The anatomy of a DQG certificate for 2H-1,2,3-triazole (C₂H₃N₃), (6e, 5o)

The model geometry is planar C2v, with these bond lengths in Å: C1–C2 1.40; C1–N3, C2–N1 1.32; N1–N2, N2–N3 1.31; C1–H1, C2–H2 1.07; N2–H3 1.01. Angles: N3–N2–N1 115°, H2–C2–N1 122°. H is the Coulomb Hamiltonian of 6 electrons in the 5 natural orbitals of a ¹A₁ CASSCF/cc-pVDZ solution, with 15 inner orbitals (9 a₁, 6 b₂) kept full. This finite model is defined by its integrals in double precision, and its lower bounds say nothing about the continuum.

Orbitals (C2v labels; main atomic weights):
1 (b₁): π(N–N); N2 2p 71%, N1/N3 2p 28%
2 (b₁): π(C1–C2); C 2p 82%, N1/N3 2p 11%
3 (a₂): π(C–N); N1/N3 2p 76%, C 2p 23%
4 (b₁): π*(C–N, N–N); N1/N3 2p 60%, N2 2p 22%
5 (a₂): π*(C–C, C–N); C 2p 76%, N1/N3 2p 23%

The determinant Φ with occupations |22200⟩ lies at −240.7991 hartree. E is H's lowest singlet eigenvalue, in millihartree (mEh) from there, and −E will be called the correlation energy. Which spin and symmetry blocks of the D, Q and G conditions carry the lower bound, and which squares hold its slack?

Energy bounds are rounded outwards (lower ones down, upper ones up). The gaps and percentages that follow come from the printed numbers, except the channels' shares in Φ and Ψ, which are rounded to add up to 100%.

⟨H⟩ is linear in the one- and two-electron density matrices (the moments), so its minimum under conditions that every state obeys is a lower bound, here certified in interval arithmetic. The minimizing moments are called the optimum. With annihilators a, occupations n = a†a and their total N, ⟨B†B⟩ ≥ 0 for any linear combination B of monomials aa (D), a†a† (Q) or a†a (G). For aaa (T1) or a†aa (T2), the three-electron terms cancel in ⟨B†B + BB†⟩ ≥ 0. T2′ is ⟨B†B + CC†⟩ ≥ 0, where C is of type a†aa and B adds single annihilators to it. The moments are spin-invariant, and obey the sum rules ⟨X(N − 6)⟩ = ⟨XS_z⟩ = 0 for X = 1 or a†a. So the 6 electrons form 6 singlet and 9 triplet pairs, and the 4 holes 3 and 3. The singlet operators are P(p,q) = (a_p↑a_q↓ + a_q↑a_p↓)/√2, P(p,p) = a_p↑a_p↓ and C(p,q) = (a†_p↑a_q↑ + a†_p↓a_q↓)/√2, and the triplets are represented by R(p,q) = a_p↑a_q↑ and M(p,q) = a†_p↑a_q↓. Each condition thus splits into a singlet and a triplet channel, which are matrices with a row for each operator.

Full CI (28 ¹A₁ functions) gives a state Ψ with the leading weights |22200⟩ 0.926, |22020⟩ 0.025, |21111⟩ 0.021, |20202⟩ 0.011, |12111⟩ 0.0048, |02220⟩ 0.0042 and occupations 1.986, 1.950, 1.914, 0.093, 0.056. Ψ proves E ≤ −60.3951 and is numerically exact, so a lower bound's gap to that is its own slack. DQG gives E ≥ −64.20 in 0.07 s, a gap of 3.8049 mEh, or 6.3% of the correlation energy.

The multipliers found write H − L = Σ w B†B, with L the bound and w ≥ 0 in mEh, up to the sum rules and the spin average. So in Φ the squares add up to −L = 64.2 mEh. These are the largest, with the leading terms of each normalized B (all such details are uncertified).
block | terms of B that annihilate Φ | its other terms | w | ⟨B†B⟩ in Φ | product
G triplet B₂ | 0.73 M(2,5) + 0.62 M(3,4) + 0.15 M(1,3) + … | −0.17 M(4,3) − 0.14 M(5,2) + … | 240 | 0.047 | 11.3
G singlet A₁ | 0.68 C(3,5) + 0.50 C(2,4) − 0.36 C(1,4) + … | 0.20 C(2,2) − 0.15 C(1,1) + 0.14 C(4,2) + 0.12 C(5,3) − 0.06 C(3,3) + … | 301 | 0.034 | 10.2
G singlet B₂ | 0.65 C(3,4) − 0.35 C(4,5) + 0.32 C(1,5) + … | 0.14 C(4,3) + 0.05 C(5,1) − 0.04 C(5,2) | 434 | 0.024 | 10.4
D singlet A₁ | 0.78 P(5,5) + 0.57 P(4,4) + 0.13 P(3,5) + … | 0.15 P(3,3) + 0.13 P(2,2) + 0.04 P(1,1) + … | 184 | 0.040 | 7.36
That is 61% of the sum.

In Ψ they add up to the gap, and the bound would be exact if every B annihilated Ψ. These are the largest there.
block | terms of B that annihilate Φ | its other terms | w | ⟨B†B⟩ in Ψ | product
G singlet B₂ | 0.65 C(3,4) − 0.35 C(4,5) + 0.32 C(1,5) + … | 0.14 C(4,3) + 0.05 C(5,1) − 0.04 C(5,2) | 434 | 0.0017 | 0.738
G singlet A₁ | 0.68 C(3,5) + 0.50 C(2,4) − 0.36 C(1,4) + … | 0.20 C(2,2) − 0.15 C(1,1) + 0.14 C(4,2) + 0.12 C(5,3) − 0.06 C(3,3) + … | 301 | 0.0016 | 0.482
Q triplet B₂ | 0.69 R†(3,4) + 0.67 R†(2,5) − 0.21 R†(1,3) + … | 0.01 R†(4,5) | 362 | 0.0013 | 0.471
D singlet B₂ | 0.83 P(4,5) + 0.47 P(2,5) − 0.28 P(3,4) + … | 0.10 P(2,3) + 0.05 P(1,3) | 143 | 0.0018 | 0.257
That is 51% of the sum.

Each channel's share of those two sums, over all its squares before rounding, and the bound without it:
channel | rows | in Φ | in Ψ | E ≥ without it | factor on the gap
D singlet | 15 | 15% | 15% | −65.76 | ×1.41
D triplet | 10 | < 1% | < 1% | −64.20 | ×1.00
Q singlet | 15 | 26% | 17% | −73.84 | ×3.53
Q triplet | 10 | < 1% | 15% | −66.25 | ×1.54
G singlet | 25 | 36% | 37% | −99.9 | ×10.4
G triplet | 25 | 23% | 16% | −69.89 | ×2.50

Without the G singlet, the optimum violates G, for example on orbitals 2 [π(C1–C2)], 3 [π(C–N)], 4 [π*(C–N, N–N)] and 5 [π*(C–C, C–N)]. Take B₁ = a†₅↑a₃↑, B₂ = a†₅↓a₃↓ and B₃ = a†₂↑a₄↑.
rounded mean of | Ψ | optimum
B₁†B₁ = n₃↑(1−n₅↑) = n₃↑ − n₃↑n₅↑ | 0.944 | 0.892
B₂†B₂ = n₃↓(1−n₅↓) = n₃↓ − n₃↓n₅↓ | 0.944 | 0.892
B₃†B₃ = (1−n₂↑)n₄↑ = n₄↑ − n₂↑n₄↑ | 0.013 | 0.052
B₁†B₂ = a†₃↑a₅↑a†₅↓a₃↓ = −a†₃↑a†₅↓a₅↑a₃↓ | 0.007 | 0.011
B₁†B₃ = a†₃↑a₅↑a†₂↑a₄↑ = a†₂↑a†₃↑a₅↑a₄↑ | −0.049 | −0.213
B₂†B₃ = a†₃↓a₅↓a†₂↑a₄↑ = a†₂↑a†₃↓a₅↓a₄↑ | −0.083 | −0.150
For B = B₁ + B₂ + 4B₃, the last column gives ⟨B†B⟩ = 0.892 + 0.892 + 16×0.052 + 2×0.011 − 8×0.213 − 8×0.150 = −0.266, against 1.054 in Ψ.

Without the Q singlet, the optimum violates Q, for example on orbitals 1 [π(N–N)] and 2 [π(C1–C2)]. Take B₁ = a†₂↑a†₂↓ and B₂ = a†₁↑a†₁↓.
rounded mean of | Ψ | optimum
B₁†B₁ = (1−n₂↑)(1−n₂↓) = 1 − n₂↑ − n₂↓ + n₂↑n₂↓ | 0.014 | 0.009
B₂†B₂ = (1−n₁↑)(1−n₁↓) = 1 − n₁↑ − n₁↓ + n₁↑n₁↓ | 0.004 | −0.003
B₁†B₂ = a₂↓a₂↑a†₁↑a†₁↓ = a†₁↑a†₁↓a₂↓a₂↑ | 0.004 | −0.017
The last column's −0.003 for B₂ is already impossible, and the cross term makes it worse. For B = B₁ + B₂, ⟨B†B⟩ = 0.009 − 0.003 − 2×0.017 = −0.028, against 0.026 in Ψ.

Without the G triplet, the optimum violates G, for example on orbitals 2 [π(C1–C2)], 3 [π(C–N)], 4 [π*(C–N, N–N)] and 5 [π*(C–C, C–N)]. Take B₁ = a†₅↑a₂↓, B₂ = a†₄↑a₃↓ and B₃ = a†₂↑a₅↓.
rounded mean of | Ψ | optimum
B₁†B₁ = n₂↓(1−n₅↑) = n₂↓ − n₂↓n₅↑ | 0.966 | 0.959
B₂†B₂ = n₃↓(1−n₄↑) = n₃↓ − n₃↓n₄↑ | 0.944 | 0.950
B₃†B₃ = (1−n₂↑)n₅↓ = n₅↓ − n₂↑n₅↓ | 0.019 | 0.031
B₁†B₂ = a†₂↓a₅↑a†₄↑a₃↓ = −a†₂↓a†₄↑a₅↑a₃↓ | 0.022 | 0.005
B₁†B₃ = a†₂↓a₅↑a†₂↑a₅↓ = −a†₂↑a†₂↓a₅↓a₅↑ | 0.105 | 0.168
B₂†B₃ = a†₃↓a₄↑a†₂↑a₅↓ = −a†₂↑a†₃↓a₅↓a₄↑ | 0.083 | 0.115
For B = B₁ + B₂ − 6B₃, the last column gives ⟨B†B⟩ = 0.959 + 0.950 + 36×0.031 + 2×0.005 − 12×0.168 − 12×0.115 = −0.361, against 0.382 in Ψ.

Without the Q triplet, the optimum violates Q, for example on orbitals 2 [π(C1–C2)], 3 [π(C–N)], 4 [π*(C–N, N–N)] and 5 [π*(C–C, C–N)]. Take B₁ = a†₃↑a†₄↑ and B₂ = a†₂↑a†₅↑.
rounded mean of | Ψ | optimum
B₁†B₁ = (1−n₃↑)(1−n₄↑) = 1 − n₃↑ − n₄↑ + n₃↑n₄↑ | 0.011 | 0.009
B₂†B₂ = (1−n₂↑)(1−n₅↑) = 1 − n₂↑ − n₅↑ + n₂↑n₅↑ | 0.009 | 0.007
B₁†B₂ = a₄↑a₃↑a†₂↑a†₅↑ = a†₂↑a†₅↑a₄↑a₃↑ | −0.008 | −0.013
In the last column the cross term's size exceeds the Cauchy–Schwarz limit √(0.009×0.007) = 0.008. For B = B₁ + B₂, ⟨B†B⟩ = 0.009 + 0.007 − 2×0.013 = −0.010, against 0.004 in Ψ.

Without the D singlet, the optimum violates D, for example on orbitals 3 [π(C–N)], 4 [π*(C–N, N–N)] and 5 [π*(C–C, C–N)]. Take B₁ = a₃↓a₃↑, B₂ = a₄↓a₄↑ and B₃ = a₅↓a₅↑.
rounded mean of | Ψ | optimum
B₁†B₁ = n₃↑n₃↓ | 0.944 | 0.945
B₂†B₂ = n₄↑n₄↓ | 0.034 | 0.031
B₃†B₃ = n₅↑n₅↓ | 0.015 | 0.014
B₁†B₂ = a†₃↑a†₃↓a₄↓a₄↑ | −0.157 | −0.168
B₁†B₃ = a†₃↑a†₃↓a₅↓a₅↑ | −0.058 | −0.077
B₂†B₃ = a†₄↑a†₄↓a₅↓a₅↑ | 0.015 | −0.001
For B = B₁ + 4B₂ + 3B₃, the last column gives ⟨B†B⟩ = 0.945 + 16×0.031 + 9×0.014 − 8×0.168 − 6×0.077 − 24×0.001 = −0.263, against 0.379 in Ψ.

Dropping a single symmetry block of G gives these lower bounds, and factors on the gap.
symmetry | rows | singlet | triplet
A₁ | 13 | −90.7 (×7.96) | −65.12 (×1.24)
B₂ | 12 | −87.9 (×7.23) | −69.75 (×2.46)

Adding three-index channels to DQG, one at a time:
added | rows | E ≥ | gap closed | seconds
T1 doublet | 40 | −61.041 | 83% | 0.1
T1 quartet | 10 | −64.20 | 0% | 0.07
T2′ doublet | 130 | −60.4237 | 99.2% | 0.2
T2′ quartet | 50 | −60.751 | 91% | 0.1
all four | 230 | −60.4197 | 99.4% | 0.3